7 repelling beads joined by 11 springs

Classical beads a to g move in three dimensions. Each of the springs ab, ad, ae, af, bc, cd, ce, cf, cg, de, ef has the energy r²/2, and each of the 21 pairs of beads adds 1/r, r being their distance. Springs can cross. Enclose the lowest energy E₀.

Bounds are rounded outwards (lower ones down, upper ones up), the best c down, and energies in other dimensions up. Gaps come from the printed bounds.

For any w > 0, 1/r ≥ m(w) − wr²/2 with m = (3/2)w^(1/3), and equality at w = 1/r³. Giving each pair a weight w leaves Σ m(w) plus a quadratic form in the positions, with the matrix Ω = L − L(w), where L is the springs' graph Laplacian and L(w) that of the weights. So Ω ⪰ 0 proves E₀ ≥ Σ m(w).

Equal weights. The degrees are 4, 2, 5, 3, 4, 3, 1, and det(λ − L) = λ(λ − 2)(λ − 3)(λ − 5)(λ³ − 12λ² + 40λ − 28). Its lowest nonzero root, 0.9486, must cover the eigenvalue 7w of L(w), so w = 0.1355 (rounded down) and E₀ ≥ 16.17.

Paths. There are 11, 9, 1 pairs at graph distances D = 1, 2, 3. Try w = c/D³. By Cauchy–Schwarz a pair's r² is at most D times the sum of r² along a shortest path, so it loads each spring there by c/D², shared equally among such paths. The loads, divided by c, are
cg: 1 + 4/4 + 1/9 = 2.1111
bc: 1 + (11/4)/4 + (1/4)/9 = 1.7153
cd cf: 1 + (25/12)/4 + (1/4)/9 = 1.5486
ab ce: 1 + (7/4)/4 + (1/4)/9 = 1.4653
ad af: 1 + (13/12)/4 + (1/4)/9 = 1.2986
ae: 1 + (3/4)/4 + (1/4)/9 = 1.2153
de ef: 1 + (1/3)/4 = 1.0833
Loads up to 1 keep Ω ⪰ 0, so c ≈ 0.4737. The unrounded c gives m ≈ 1.1693, 0.5846, 0.3898 and E₀ ≥ 18.51. Testing Ω directly allows c = 0.5953, for 19.97.

Free weights. E is convex in the Gram matrix of the beads, so its minimum in 6 dimensions is easy to find, and its unrounded distances give the best w, here rounded down.
pairs | D | r | w | m
ab | 1 | 1.179 | 0.61 | 1.2721
ad af | 1 | 1.129 | 0.695 | 1.3287
ae | 1 | 1.059 | 0.841 | 1.4159
bc | 1 | 1.291 | 0.464 | 1.1613
cd cf | 1 | 1.220 | 0.55 | 1.2290
ce | 1 | 1.147 | 0.662 | 1.3073
cg | 1 | 1.355 | 0.401 | 1.1061
de ef | 1 | 0.975 | 1.07 | 1.5342
ac | 2 | 1.352 | 0.404 | 1.1089
bd bf | 2 | 1.684 | 0.209 | 0.8902
be | 2 | 1.900 | 0.145 | 0.7880
bg | 2 | 2.279 | 0.0845 | 0.6582
df | 2 | 1.726 | 0.194 | 0.8683
dg fg | 2 | 2.348 | 0.0772 | 0.6387
eg | 2 | 2.344 | 0.0776 | 0.6398
ag | 3 | 2.701 | 0.0507 | 0.5552
Ω has the diagonal 0.704, 0.279, 1.969, 0.205, 0.134, 0.205, 0.232, and exact elimination finds only the positive pivots 0.704, 0.06, 0.178, 0.02, 0.01, 0.001. So E₀ ≥ 22.122. Weights of 14 digits (<0.01 s) give 22.138035, and with the best of 150 descents in 3D,
22.138035 ≤ E₀ ≤ 22.138036.

Relative to the upper bound, the gap is 27% with equal weights, 16% with paths, 9.8% with the best c and under 0.0001% with free weights. The relaxed optimum spans 3 dimensions (numerically), with Σx² = 4.72, 2.06, 1.49 along its principal axes. The best energies found in 1D (27.2939) and in 2D (22.9497) obey the same bound.